A sum of squares for free fermions on the complete bipartite graph of 3 + 4 sites

The c are fermion operators, and n = c†c. There are N particles. Enclose the lowest eigenvalue E₀ of
  (a) H = −2n₁ − 2n₂ − 2n₃ − (c†₁c₄ + c†₁c₅ + c†₁c₆ + c†₁c₇ + c†₂c₄ + c†₂c₅ + c†₂c₆ + c†₂c₇ + c†₃c₄ + c†₃c₅ + c†₃c₆ + c†₃c₇ + h.c.); N = 5
  (b) H = −n₁ − n₂ − n₃ − (c†₁c₄ + c†₁c₅ + c†₁c₆ + c†₁c₇ + c†₂c₄ + c†₂c₅ + c†₂c₆ + c†₂c₇ + c†₃c₄ + c†₃c₅ + c†₃c₆ + c†₃c₇ + h.c.); N = 5

Bounds are rounded outwards (lower ones down, upper ones up). Unless stated otherwise, percentages come from the rounded numbers as printed.

(a) The aim is to write the energy as a constant plus squares A†A, whose means cannot be negative. H is unchanged by complex conjugation and the site permutations (4 5 6 7), (1 2), (1 3) and (4 5). Average the ground state over the group that these generate, and write ≃ between operators that then have equal means. Then H ≃ −6n₁ − 24c†₁c₄. Take
  A₁ = 2c₁ + 4c₂ + 3c₃ − 3c₄ − 3c₅ − 3c₆ − 3c₇
    A₁†A₁ = 4n₁ + 16n₂ + 9n₃ + 9n₄ + 9n₅ + 9n₆ + 9n₇ + (8c†₁c₂ + 6c†₁c₃ − 6c†₁c₄ − 6c†₁c₅ − 6c†₁c₆ − 6c†₁c₇ + 12c†₂c₃ − 12c†₂c₄ − 12c†₂c₅ − 12c†₂c₆ − 12c†₂c₇ − 9c†₃c₄ − 9c†₃c₅ − 9c†₃c₆ − 9c†₃c₇ + 9c†₄c₅ + 9c†₄c₆ + 9c†₄c₇ + 9c†₅c₆ + 9c†₅c₇ + 9c†₆c₇ + h.c.) ≃ 29n₁ + 36n₄ + 52c†₁c₂ − 216c†₁c₄ + 108c†₄c₅
  A₂ = 13c†₁ + 2c†₃ + 3c†₄ + 3c†₅ + 3c†₆ + 3c†₇
    A₂†A₂ = 209 − 169n₁ − 4n₃ − 9n₄ − 9n₅ − 9n₆ − 9n₇ − (26c†₁c₃ + 39c†₁c₄ + 39c†₁c₅ + 39c†₁c₆ + 39c†₁c₇ + 6c†₃c₄ + 6c†₃c₅ + 6c†₃c₆ + 6c†₃c₇ + 9c†₄c₅ + 9c†₄c₆ + 9c†₄c₇ + 9c†₅c₆ + 9c†₅c₇ + 9c†₆c₇ + h.c.) ≃ 209 − 173n₁ − 36n₄ − 52c†₁c₂ − 360c†₁c₄ − 108c†₄c₅
Let W = A₁†A₁ + A₂†A₂, and compare it with the energy term by term:
operator | coefficient in W | in 24H
c†₁c₄ | −216 − 360 = −576 | −576
n₁ | 29 − 173 = −144 | −144
c†₁c₂ | 52 − 52 = 0 | 0
n₄ | 36 − 36 = 0 | 0
c†₄c₅ | 108 − 108 = 0 | 0
1 | 209 | 0
So 24H ≃ W − 209. As ⟨W⟩ ≥ 0, E₀ ≥ −209/24 ≥ −8.7084.

For an upper bound, take the product (unnormalized; a ket lists its sites' occupations, and its own creation operators stand in the order of those sites):
  4|111110⟩ − 4|111101⟩ + 4|111011⟩ + 3|110111⟩ − 3|101111⟩ + 3|011111⟩ on sites 1, 2, 3, 4, 5 and 7, with ⟨c†₁c₄⟩ = ⟨c†₁c₅⟩ = ⟨c†₁c₇⟩ = ⟨c†₂c₄⟩ = ⟨c†₂c₅⟩ = ⟨c†₂c₇⟩ = ⟨c†₃c₄⟩ = ⟨c†₃c₅⟩ = ⟨c†₃c₇⟩ = 4/25, ⟨n₁⟩ = ⟨n₂⟩ = ⟨n₃⟩ = 22/25
  |0⟩ on site 6
The blocks are created one after another. Between two of them, hopping has mean 0, and densities are independent. This gives −18·(4/25) = −72/25 from the hopping and −6·(22/25) = −132/25 from the site terms. So ⟨H⟩ = −8.16.

Hence −8.7084 ≤ E₀ ≤ −8.16, a gap of 19% of the energy that the trial state gains by hopping (2.88). Numerically (uncertified) E₀ ≈ −8.6056, so the upper bound has 81% of the slack. Of the unrounded lower bound's slack in the ground state, in shares rounded to add up, the squares in turn hold 93%, 7%.

(b) Average as before. Then H ≃ −3n₁ − 24c†₁c₄. Take
  A₁ = 2c₁ + 3c₂ + 3c₃ − 2c₄ − 2c₅ − 2c₆ − 2c₇
    A₁†A₁ = 4n₁ + 9n₂ + 9n₃ + 4n₄ + 4n₅ + 4n₆ + 4n₇ + (6c†₁c₂ + 6c†₁c₃ − 4c†₁c₄ − 4c†₁c₅ − 4c†₁c₆ − 4c†₁c₇ + 9c†₂c₃ − 6c†₂c₄ − 6c†₂c₅ − 6c†₂c₆ − 6c†₂c₇ − 6c†₃c₄ − 6c†₃c₅ − 6c†₃c₆ − 6c†₃c₇ + 4c†₄c₅ + 4c†₄c₆ + 4c†₄c₇ + 4c†₅c₆ + 4c†₅c₇ + 4c†₆c₇ + h.c.) ≃ 22n₁ + 16n₄ + 42c†₁c₂ − 128c†₁c₄ + 48c†₄c₅
  A₂ = 7c†₁ + 3c†₂ + 2c†₄ + 2c†₅ + 2c†₆ + 2c†₇
    A₂†A₂ = 74 − 49n₁ − 9n₂ − 4n₄ − 4n₅ − 4n₆ − 4n₇ − (21c†₁c₂ + 14c†₁c₄ + 14c†₁c₅ + 14c†₁c₆ + 14c†₁c₇ + 6c†₂c₄ + 6c†₂c₅ + 6c†₂c₆ + 6c†₂c₇ + 4c†₄c₅ + 4c†₄c₆ + 4c†₄c₇ + 4c†₅c₆ + 4c†₅c₇ + 4c†₆c₇ + h.c.) ≃ 74 − 58n₁ − 16n₄ − 42c†₁c₂ − 160c†₁c₄ − 48c†₄c₅
Let W = A₁†A₁ + A₂†A₂:
operator | in W | in 12H
c†₁c₄ | −128 − 160 = −288 | −288
n₁ | 22 − 58 = −36 | −36
c†₁c₂ | 42 − 42 = 0 | 0
n₄ | 16 − 16 = 0 | 0
c†₄c₅ | 48 − 48 = 0 | 0
1 | 74 | 0
So 12H ≃ W − 74. Thus E₀ ≥ −37/6 ≥ −6.1667.

For an upper bound, take the product:
  4|1110⟩ − 4|1101⟩ − 3|1011⟩ + 3|0111⟩ on sites 1, 2, 4 and 6, with ⟨c†₁c₄⟩ = ⟨c†₁c₆⟩ = ⟨c†₂c₄⟩ = ⟨c†₂c₆⟩ = 6/25, ⟨n₁⟩ = ⟨n₂⟩ = 41/50
  |110⟩ − |101⟩ − |011⟩ on sites 3, 5 and 7, with ⟨c†₃c₅⟩ = ⟨c†₃c₇⟩ = 1/3, ⟨n₃⟩ = 2/3
This gives −8·(6/25) − 4·(1/3) = −244/75 from the hopping and −2·(41/50) − 2/3 = −173/75 from the site terms. So ⟨H⟩ = −5.56.

Hence −6.1667 ≤ E₀ ≤ −5.56, a gap of 19% of the energy that the trial state gains by hopping (3.253). Numerically E₀ ≈ −6.0000, so the upper bound has 73% of the slack. The squares hold 71%, 29%.